Raising a 2-RDM bound without knowing the answer: 8 electrons in 6 orbitals of MnH₄⁻ with its Mn–H5 bond stretched to 3.65 Å

MnH₄⁻, tetrahedral at the metal, with its Mn–H5 bond stretched from 1.67 to 3.65 Å. Bond lengths in Å: Mn–H3 1.67. We keep 8 electrons in 6 localized RHF/def2-SVP orbitals, and freeze the other 22. Filled in the mean field: 1 = d(Mn), 2 = d′(Mn), 3 = σ(Mn–H3), 4 = s(H5). Empty: 5 = d′′(Mn), 6 = σ*(Mn–H3).

H = Σ h_pq E_pq + ½ Σ (pq|rs)(E_pq E_rs − δ_qr E_ps), where E_pq = a_p†a_q + b_p†b_q, and a and b annihilate up and down electrons. Our bounds are for this finite model, defined by these rounded integrals, with h_pq = h_qp, (pq|rs) = (qp|rs) = (rs|pq) and all others zero. Repulsion integrals under 2 were replaced by their mean field. All energies are in millihartree.
h11 = −4021, h22 = −4019, h33 = −2612, h44 = −1423, h55 = −3648, h66 = −3612, h13 = 1, h14 = −3, h15 = −14, h16 = 16, h34 = 3, h35 = −126, h36 = −567, h45 = 232, h46 = 2, h56 = −1
(11|11) = 884, (11|22) = 805, (11|33) = 379, (11|44) = 163, (11|55) = 732, (11|66) = 722, (22|22) = 884, (22|33) = 378, (22|44) = 163, (22|55) = 732, (22|66) = 737, (33|33) = 539, (33|44) = 133, (33|55) = 350, (33|66) = 399, (44|44) = 438, (44|55) = 180, (44|66) = 156, (55|55) = 698, (55|66) = 641, (66|66) = 699
(12|12) = 40, (13|13) = 6, (15|15) = 24, (16|16) = 29, (23|23) = 5, (25|25) = 24, (26|26) = 21, (35|35) = 7, (36|36) = 77, (45|45) = 18, (56|56) = 24
(11|13) = 3, (11|35) = 32, (11|36) = 150, (11|45) = −59, (11|56) = 14, (22|13) = −3, (22|16) = −3, (22|35) = 23, (22|36) = 154, (22|45) = −59, (22|56) = −11, (33|13) = −2, (33|14) = 2, (33|15) = 7, (33|16) = −3, (33|34) = −7, (33|35) = 19, (33|36) = −44, (33|45) = −25, (44|13) = 2, (44|16) = −2, (44|34) = −2, (44|36) = 10, (44|45) = 50, (55|13) = −4, (55|16) = −12, (55|35) = 22, (55|36) = 127, (55|45) = −53, (66|15) = 8, (66|35) = 25, (66|36) = 128, (66|45) = −51
(12|23) = −2, (13|15) = −2, (13|16) = 9, (14|15) = −2, (15|16) = −6, (15|35) = 2, (15|36) = 3, (15|56) = 4, (16|56) = −3, (23|25) = 3, (23|26) = 7, (24|25) = −2, (25|26) = 6, (34|36) = 2, (35|36) = 3, (35|45) = −2, (35|56) = 8, (36|45) = −11, (36|56) = 4, (46|56) = −3

We want a good lower bound on the energy E of the lowest singlet, and will compare with a trial state only at the end. The variational 2-RDM (two-electron reduced density matrix) lower bound, or bootstrap, is a semidefinite program. Its unknowns are the one- and two-body moments (expectation values), and it minimizes ⟨H⟩ under conditions that the true state meets. The moments that it finds, the minimizer, need not be those of any state. They can be taken real, and averaged over spin rotations and the changes of orbitals' signs that leave H unchanged. We start with the sum rules ⟨N⟩ = 8, ⟨E_pq N⟩ = 8⟨E_pq⟩ and ⟨S²⟩ = 0, and with ⟨O†O⟩ ≥ 0 for every O that removes two electrons (the P condition), adds two (Q) or moves one (G). At each step we try further conditions, going on to larger ones, up to a limit, if none gains much. We shortlist them by their results, and from that list keep the cheapest that gains at least three quarters as much as the best.

For orbital 1, say, α1 = a1†a1, β1 = b1†b1, α1′ = 1 − α1, n1 = E11, m1 = 2 − n1, S1 is its spin, and s1 projects on single occupation. Numbers are computed in floating point unless they are called proved. Proved bounds are rounded outwards. Unproved energies and gains can be off by 1 in their last digit, as we round them so that they add up. Working uses the printed numbers, an expectation value given without working uses the unrounded moments, and a 0 may be a small number rounded.

Step 1. P, Q and G give −13444.809. We show a few of the moments, rounded, in units of 10⁻⁴.
moment | meaning | minimizer
n5 | electrons in d′′(Mn) | 998
n6 | electrons in σ*(Mn–H3) | 974
m2 | holes in d′(Mn) | 716
n5n6 | electrons in d′′(Mn) times electrons in σ*(Mn–H3) | 1759
m2n5 | holes in d′(Mn) times electrons in d′′(Mn) | 1350
m2n6 | holes in d′(Mn) times electrons in σ*(Mn–H3) | 1317
S1·S4 | spin correlation of d(Mn) and s(H5) | −108
S2·S4 | spin correlation of d′(Mn) and s(H5) | −106
S3·S6 | spin correlation of σ(Mn–H3) and σ*(Mn–H3) | −56
E52² | a pair from d′(Mn) to d′′(Mn) | −2623
E61² | a pair from d(Mn) to σ*(Mn–H3) | −2295
E63² | a pair from σ(Mn–H3) to σ*(Mn–H3) | −2110

Erdahl's T1 condition is ⟨O†O + OO†⟩ ≥ 0 for any sum O of products of three annihilators. The three-body terms cancel. T2 is like T1, but for products of a creator followed by two annihilators. The negative eigenvalues of the whole T1 matrix, over spin orbitals, add up to −2169 in those units, with most weight on products of the orbitals 226 (12%), 266 (12%), 126 (8%) and 155 (7%). Those of T2 add up to −19868, led by 5†26 (7%), 6†15 (5%), 6†35 (4%) and 5†16 (3%).

To find the numbered tests, we scan thousands of simple inequalities at the minimizer, and pick a few that it breaks, favouring short ones with a large estimated gain.

(1) X = β2′ + α5 − α2′ − α4′ takes integer values, so X(X − 1) ≥ 0.
⟨½X(X − 1)⟩ = ⟨α2′ + α4′ − α2′β2′ + α2′α4′ − β2′α4′ − α2′α5 + β2′α5 − α4′α5⟩ = 358 + 163 − 321 + 77 − 148 − 339 + 336 − 163 = −37, which is impossible.

(2) W = S2·S4 − S1·S2 vanishes unless d′(Mn) has an unpaired electron. If only orbital 4 has one too, W ≥ −¾, and if only 1 has, W ≥ −¼. If both have, W is 0 in the quartet and ±½√3 in the doublets. So, rounding down, W ≥ −⅞ s2.
⟨⅞ s2 + S2·S4 − S1·S2⟩ = ⅞(74) + (−106) − 51 ≈ −92, which is impossible.

Braces limit O to some orbitals. We can ask that a few orbitals have a positive reduced density matrix, with only the electron numbers and spins that the other orbitals can complete. Its higher moments are new unknowns, shared with any other condition on those orbitals.
A condition's cost is its number of Lagrange multipliers: one for an equation or inequality, and r(r + 1)/2 for each spin block with r rows, which makes 2034 for P, Q and G. Its least eigenvalue is that of its matrix at the current minimizer, in the moments' units, with a row for each distinct product of operators. Its gain is the rise in the bound when we add it and solve again. A density matrix has a row for each allowed state. Higher moments are chosen to make the least eigenvalue as large as possible, even where kept conditions share them.
To search for good orbitals for a type of condition, we estimate the gains of many choices, solve with up to three of the most promising, and list the best. Other candidates may just take the orbitals of a numbered test. In all we solve with 16 conditions, and list 8.
condition | cost | least eigenvalue | gain
T1 on {2,5,6} | 37 | −163 | 0.438
T2 on {1,4} | 39 | −35 | 0.124
(1) for every choice of orbitals | 60 | – | 0.297
density matrix of {1,2,4} | 91 | −6.8 | 0.305
density matrix of {2,4,5} | 91 | −4.2 | 0.167
density matrix of {2,5,6} | 91 | −53 | 2.106
(2) for every choice of orbitals | 120 | – | 0.247
density matrices of all pairs | 225 | −16 | 0.241
We keep the density matrix of {2,5,6}, and the bound rises to −13442.703.

Step 2. From here on we mostly pick moments that have changed a lot, or that a test below depends on.
moment | meaning | last minimizer | minimizer
m1 | holes in d(Mn) | 595 | 489
m2n6 | holes in d′(Mn) times electrons in σ*(Mn–H3) | 1317 | 638
S1·S4 | spin correlation of d(Mn) and s(H5) | −108 | −18
E51² | a pair from d(Mn) to d′′(Mn) | −1573 | −1883
E61n5 | an electron from d(Mn) to σ*(Mn–H3), times electrons in d′′(Mn) | 143 | 287

The negative eigenvalues of T1 add up to −839, led by 466 (14%), 166 (9%), 116 (9%) and 126 (8%). Those of T2 add up to −9635, led by 5†16 (5%), 6†15 (4%), 3†16 (3%) and 1†35 (3%).

(3) The spin of d′(Mn) can couple to d(Mn) only while that holds one electron, and S1·S2 is −¾ in a singlet and ¼ in a triplet. So S1·S2 ≤ ¼ s1.
⟨¼ s1 − S1·S2⟩ = ¼(17) − 20 = −15.75, which is impossible.

(4) This tests the amplitude for moving a pair from d(Mn) to σ*(Mn–H3) with the T2 operators u = b1†a1a5, v = b6†a1a5 and w = b1†a5a6, writing (u,v) for ⟨u†v + vu†⟩.
(u,u) = ⟨α1β1′α5 + α1′β1α5′⟩ = ⟨α1′ − α1′β1′ − α1′α5 + β1′α5⟩ = 245 − 236 − 238 + 230 = 1
(v,v) = ⟨α1α5β6′ + α1′α5′β6⟩ = ⟨α5 − α1′α5 + α1′β6 − α5β6⟩ = 435 − 238 + 221 − 277 = 141
(w,w) = ⟨β1′α5α6 + β1α5′α6′⟩ = ⟨1 − β1′ − α5 − α6 + β1′α5 + β1′α6 + α5α6⟩ = 10000 − 245 − 435 − 360 + 230 + 221 + 273 = 9684
(u,v) = ⟨b6†b1α1′ − b6†b1α5⟩ = −3 − 74 = −77
(u,w) = ⟨a6†a1 − a6†a1β1′ − a6†a1α5⟩ = 47 − (−3) − 69 = −19
(v,w) = ⟨a6†b6†b1a1⟩ = −1045
For O = 12u + 9v + w, (O,O) = 144(1) + 81(141) + 9684 + 216(−77) + 24(−19) + 18(−1045) = −14649, which is impossible.

T2′ extends T2 by letting each of its two squares add its own single annihilators, on any of the same orbitals, to O. Three sets in braces give the orbitals for each of O's three factors. Doublet or quartet limits O to that spin.
We solve with 25 conditions, and list 12. From a long list like this one we also drop some at random, but never the best of all.
condition | cost | least eigenvalue | gain
(3) alone | 1 | – | 0.022
(4) with any coefficients | 6 | −65 | 0.233
density matrix of {1,2} | 15 | −7.8 | 0.022
T1 on {2,5,6} | 37 | 109 | 0.000
quartet T2 on {1,5,6} | 45 | −127 | 0.410
(4) for every choice of orbitals | 120 | – | 0.204
T1 on {2}{1,3,5,6}{1,3,5,6} | 157 | −81 | 0.248
T1 on {2,3}{1,2,5,6}{1,3,5,6} | 573 | −81 | 0.382
T2′ on {1,3,6}†{1,5}{1,5,6} | 573 | −109 | 0.596
T2′ on {1,5,6} | 606 | −157 | 0.764
quartet T2 on {1,3,5,6}†{1,4,5,6}{3,4,5,6} | 820 | −156 | 1.632
T1 on {1,2,3,5,6} | 875 | −81 | 0.558
The last addition has cut the gain of T1 on {2,5,6} from 0.438 to 0.000. We keep quartet T2 on {1,3,5,6}†{1,4,5,6}{3,4,5,6}, and the bound rises to −13441.071.

Step 3.
moment | meaning | last minimizer | minimizer
m1 | holes in d(Mn) | 489 | 344
m1n6 | holes in d(Mn) times electrons in σ*(Mn–H3) | 888 | 464
n5n6 | electrons in d′′(Mn) times electrons in σ*(Mn–H3) | 1101 | 714
E54 | an electron from s(H5) to d′′(Mn) | −498 | −510
E62² | a pair from d′(Mn) to σ*(Mn–H3) | −1277 | −1373

The negative eigenvalues of T1 add up to −166, led by 466 (28%), 366 (22%), 226 (18%) and 455 (10%). Those of T2 add up to −2159, led by 2†35 (5%), 3†22 (5%), 6†66 (4%) and 3†25 (4%).

We solve with 13 conditions, and list 7.
condition | cost | least eigenvalue | gain
density matrix of {3,4,5,6} | 507 | −5.9 | 0.874
T1 on {1,2,3,5,6} | 875 | −29 | 0.146
T1 on {2,3,5,6}{2,3,5,6}{1,3,4,5,6} | 1514 | −19 | 0.024
all of T1 | 2695 | −39 | 0.273
T2′ on {3,4,5,6} | 2928 | −33 | 0.650
T2 on {1,2,3,4,6}†{3,6}{1,2,3,4,6} | 3870 | −50 | 0.288
T2 on {2,3,4,6}†{1,2,3,5,6}{1,2,3,4,5,6} | 11700 | −71 | 0.528
We keep the density matrix of {3,4,5,6}, and the bound rises to −13440.197.

Step 4.
moment | meaning | last minimizer | minimizer
m3n5 | holes in σ(Mn–H3) times electrons in d′′(Mn) | 401 | 125
n5n6 | electrons in d′′(Mn) times electrons in σ*(Mn–H3) | 714 | 306
S2·S4 | spin correlation of d′(Mn) and s(H5) | −75 | −8
E54 | an electron from s(H5) to d′′(Mn) | −510 | −547
E52² | a pair from d′(Mn) to d′′(Mn) | −2038 | −2139

The negative eigenvalues of T1 add up to −45, led by 466 (24%), 366 (20%), 455 (18%) and 225 (11%). Those of T2 add up to −981, led by 3†25 (4%), 2†13 (3%), 1†15 (3%) and 1†23 (3%).

We solve with 6 conditions, and list 5.
condition | cost | least eigenvalue | gain
density matrix of {1,3,5,6} | 507 | −2.5 | 0.340
all of T1 | 2695 | −13 | 0.070
T2′ on {3,4,5,6} | 2928 | 0.36 | 0.000
quartet T2 | 4095 | −17 | 0.130
T2 on {1,3,4,5,6} | 9150 | −21 | 0.173
We keep the density matrix of {1,3,5,6}, and the bound rises to −13439.857.

We stop here, as the conditions' gains have become small next to their total so far.

How much is still missing? The bound has risen by 4.952, while the sum of T2's negative eigenvalues, in units of 10⁻⁴, has gone from −19868 to −461. But that sum can't see what T2 itself misses, so a small one doesn't mean a small gap. To know, we need an upper bound.
A configuration lists the number of electrons in each orbital. The upper bound comes from a trial state, here the lowest singlet eigenvector, at −13439.476. Its main configurations, with their weights rounded down, are 222200 95.6%, 202220 0.92%, 220202 0.78%, 022220 0.71%, 022202 0.51%, 202202 0.37%. So the gap was 5.333 and is now 0.381, with 93% of it closed.

These four additions cost 1925. Leaving out each addition in turn would lose 0.528, 0.018, 0.257 and 0.340. For comparison, P, Q and G would leave 3.010 with all of T1 at a cost of 2695, or 0.238 with all of T2′ at a cost of 30201.

For the conditions that we kept, the Lagrange multipliers write H as a constant plus terms with nonnegative expectation values (a sum-of-squares certificate, too long to print). Rounding them and the trial state, checking in exact arithmetic and rounding the result outwards proves −13439.858 ≤ E ≤ −13439.476.
Evaluating the certificate in the trial state shows where the remaining gap is, rounded so as to add up: 0.040 in P, 0.065 in Q, 0.056 in G, 0.040 in the density matrix of {2,5,6}, 0.038 in quartet T2 on {1,3,5,6}†{1,4,5,6}{3,4,5,6}, 0.087 in the density matrix of {3,4,5,6} and 0.055 in the density matrix of {1,3,5,6}.